Moment hierarchy for the spin-1/2 Heisenberg model on a partly bond-decorated square-octagon lattice, J = (1, 1)

Spins 1/2 sit on the infinite square-octagon lattice with an extra site on each bond of one kind. Its 2D cell has six sites (A1 to A4, B1, B2), and B2(−1,0) is B2 shifted by (−1,0) cells. Each cell's eight bonds form two symmetry classes:
class 1, J₁ = 1: A1–A2, A1–A3, A2–A4, A3–A4 (original bonds, making squares)
class 2, J₂ = 1: A1–B1, A2–B2, A3–B2(−1,0), A4–B1(0,1) (making three-site paths)
H = Σ J Sᵢ·Sⱼ counts each bond once, with ħ = 1. Bound the ground-state energy per site, e.

Bounds and proved ranges are rounded outwards (lower ends down, upper ends up), and a tiny safety margin can shift even round values. Gaps and percentages come from the printed numbers.

Let c₁, c₂ be the means of ⟨S·S⟩ over each class. Then e = (2/3)c₁ + (2/3)c₂. Squares give a first bound. Their four-spin terms cancel by S×S = iS, and an unbonded pair is given its extreme S·S.
Let S be A1's spin, and L₁ the sum over A2, A3 and L₂ the spin of B1. For U = −2.1 S − 0.4 L₁ − 0.5 L₂ + iS×(0.8 L₁ + L₂) and V = 1.1 + S·(0.8 L₁ + L₂),
  0 ≤ U†·U + V² = 4.5175 + 5.52 S·L₁ + 6.5 S·L₂ + 0.64 L₁² + 1.6 L₁·L₂ + L₂².
On average S·L₁ = 2c₁, S·L₂ = c₂, L₁² ≤ 2, L₁·L₂ ≤ 0.5 and L₂² = 0.75, so 11.04 c₁ + 6.5 c₂ ≥ −7.3475.
Let S be B1's spin, and L₂ the sum over A1, A4(0,−1). For U = −2S − 0.5 L₂ + iS×L₂ and V = 1 + S·L₂,
  0 ≤ U†·U + V² = 4 + 6S·L₂ + L₂².
On average S·L₂ = 2c₂ and L₂² ≤ 2, so 12c₂ ≥ −6.
Multiplying by 0.06039 and 0.02285 and adding gives e ≥ −0.58082 + R, with the remainder R = −0.00004 c₁ − 0.00007 c₂ (rounded away from zero). Since c₁ ≤ 1/4 and c₂ ≤ 1/4, R ≥ −0.00003. So e ≥ −0.5809.

Any state bounds e from above. These repeat a unit along the given cell vectors, perhaps with commuting or disjoint gates on top, so that interval arithmetic can evaluate them on the infinite lattice.
optimized unit | repeated by | e ≤
six unentangled spins | (1,0) (0,1) | −0.3333
six spins with 8 commuting gates exp(−iθSᶻSᶻ), one a bond, in local axes | (1,0) (0,1) | −0.4776
one 12-site cluster | (1,1) (1,−1) | −0.4747
one 12-site cluster joined by two 4-site gates | (1,0) (0,2) | −0.5021

The matrix ⟨P†Q⟩ over any list of operators is positive semidefinite in every state. A ground state averaged over symmetries keeps its energy, so entries can be equated under translations and 8 point operations, and many vanish or coincide by spin symmetries and time reversal. Optimizing over the remaining entries, or moments, is a semidefinite program, whose dual certificate is verified in interval arithmetic. Lists are centred on A1 and B1, with 1 included, and reach is the sum of an operator's sites' distances from the centre, in bonds. For example, with A1, A2, B1 as sites 0 to 2, the matrix's real part, summed over components, includes
P \ Q | S₀ | S₁ | S₂ | iS₀×S₁ | iS₀×S₂
S₀ | 3/4 | c₁ | c₂ | −c₁ | −c₂
S₁ | c₁ | 3/4 | ⟨S₁·S₂⟩ | c₁ | 0
S₂ | c₂ | ⟨S₁·S₂⟩ | 3/4 | 0 | c₂
iS₀×S₁ | −c₁ | c₁ | 0 | 3/8 − (1/2)c₁ | (1/2)⟨S₁·S₂⟩
iS₀×S₂ | −c₂ | 0 | c₂ | (1/2)⟨S₁·S₂⟩ | 3/8 − (1/2)c₂

rung | operators added (how many at each centre) | moments | e ≥ | relative gap to −0.5021 | uncertified c₁, c₂ | seconds
1 | Sᵢ to reach 1 (4+3) | 5 | −1.0001 | 99% | −0.75, −0.75 | <0.1
2 | Sᵢ to reach 8 (73+71) | 139 | −1.0001 | 99% | −0.75, −0.75 | 0.1
3 | Sᵢ·Sⱼ on bonds to reach 11 (50+50) | 248 | −0.7126 | 42% | −0.49, −0.58 | 0.3
4 | Sᵢ×Sⱼ on bonds to reach 11 (50+50) | 465 | −0.5452 | 8.6% | −0.37, −0.45 | 0.8
5 | rank-2 SᵢSⱼ on bonds to reach 11 (50+50) | 465 | −0.5452 | 8.6% | −0.37, −0.45 | 0.8
6 | products of spins two steps apart to reach 4 (45+39) | 892 | −0.5356 | 6.7% | −0.36, −0.44 | 2
7 | three-spin products to reach 5 (44+28) | 1396 | −0.5259 | 4.7% | −0.36, −0.43 | 4
8 | Sᵢ·Sⱼ on bonds to reach 15 (86+84); Sᵢ×Sⱼ on bonds to reach 15 (86+84); rank-2 SᵢSⱼ on bonds to reach 15 (86+84); products of spins two steps apart to reach 10 (189+171); three-spin products to reach 11 (128+116) | 4236 | −0.5238 | 4.3% | −0.36, −0.43 | 56
Rank 2 is the symmetric traceless part of the tensor product, and pairs two steps apart get all three products. Three-spin products live on connected triples, as Sᵢ(Sⱼ·Sₖ) and Sᵢ·(Sⱼ×Sₖ). The levels of a two-arm star require c₁ + c₂ ≥ −1, but rungs 1, 2 and 3 have −1.50, −1.50 and −1.07. Rung 4 has −0.82.

Starting from rung 7's −0.5259, each group of operators is either dropped or extended by one shell, and the extensions' gains were used to choose rung 8:
operators | e ≥ if dropped | next reach (how many) | moments | e ≥ if extended
Sᵢ | −0.5285 | not run | – | –
Sᵢ·Sⱼ on bonds | −0.5262 | 13 (67+66) | 1471 | −0.5258
Sᵢ×Sⱼ on bonds | −0.5330 | 13 (67+66) | 1546 | −0.5256
rank-2 SᵢSⱼ on bonds | −0.5259 | 13 (67+66) | 1621 | −0.5259
products of spins two steps apart | −0.5276 | 6 (72+75) | 1620 | −0.5254
three-spin products | −0.5356 | 6 (68+60) | 1785 | −0.5250
Dropping three-spin products costs most, 0.0097 or 41% of that rung's gap. Of the extensions that were run, that of three-spin products gains most, 0.0009 or 3.8% of that rung's gap. Adding Sᵢ·Sⱼ on bonds gained 0.2875 at first, but only 0.0003 of that is lost by dropping them now.

Rung 8 raises the −0.5809 worked out above to −0.5238, with a separate certificate that isn't printed. So −0.5238 ≤ e ≤ −0.5021, which is 0.1688 to 0.1905 below the unentangled state's −0.3333. Quantum Monte Carlo on 864 sites at temperature 1/40 gives an uncertified −0.5085 ± 0.0001, 71% of the way from the lower bound to the upper. Minimizing and maximizing a mean under rung 7 and e ≤ −0.5021 bounds it too.
symmetry-averaged mean | rung 8, uncertified | best trial state | proved range
c₁ | −0.356 | −0.348 | −0.434 to −0.262
c₂ | −0.430 | −0.405 | −0.491 to −0.319
S·S on A1–A4(0,−1) (2 steps) | 0.183 | not run | 0.036 to 0.247
S·S on A1–B2 (2 steps) | 0.185 | not run | 0.101 to 0.231
S·S on A1–A2(−1,0) (3 steps) | −0.146 | not run | −0.254 to 0.012
S·S on A1–B1(0,1) (3 steps) | −0.156 | not run | −0.310 to 0.013
S·S on A1–B2(0,−1) (4 steps) | 0.141 | not run | not run

At other values of the spin S, rung 7 and a state with commuting gates, its repeating unit and angles chosen afresh for each row, give these bounds, beside the rung's uncertified means, all divided by S²:
S | e/S² ≥ | e/S² ≤ | relative gap | c₁ | c₂ | S·S on A1–A4(0,−1)
1 | −1.7065 | −1.5997 | 6.7% | −1.21 | −1.35 | 0.79
3/2 | −1.5732 | −1.5061 | 4.5% | −1.14 | −1.22 | 0.85
2 | −1.5094 | −1.4611 | 3.3% | −1.11 | −1.16 | 0.88
5/2 | −1.4723 | −1.4347 | 2.6% | −1.09 | −1.12 | 0.90
3 | −1.4481 | −1.4173 | 2.2% | −1.07 | −1.10 | 0.92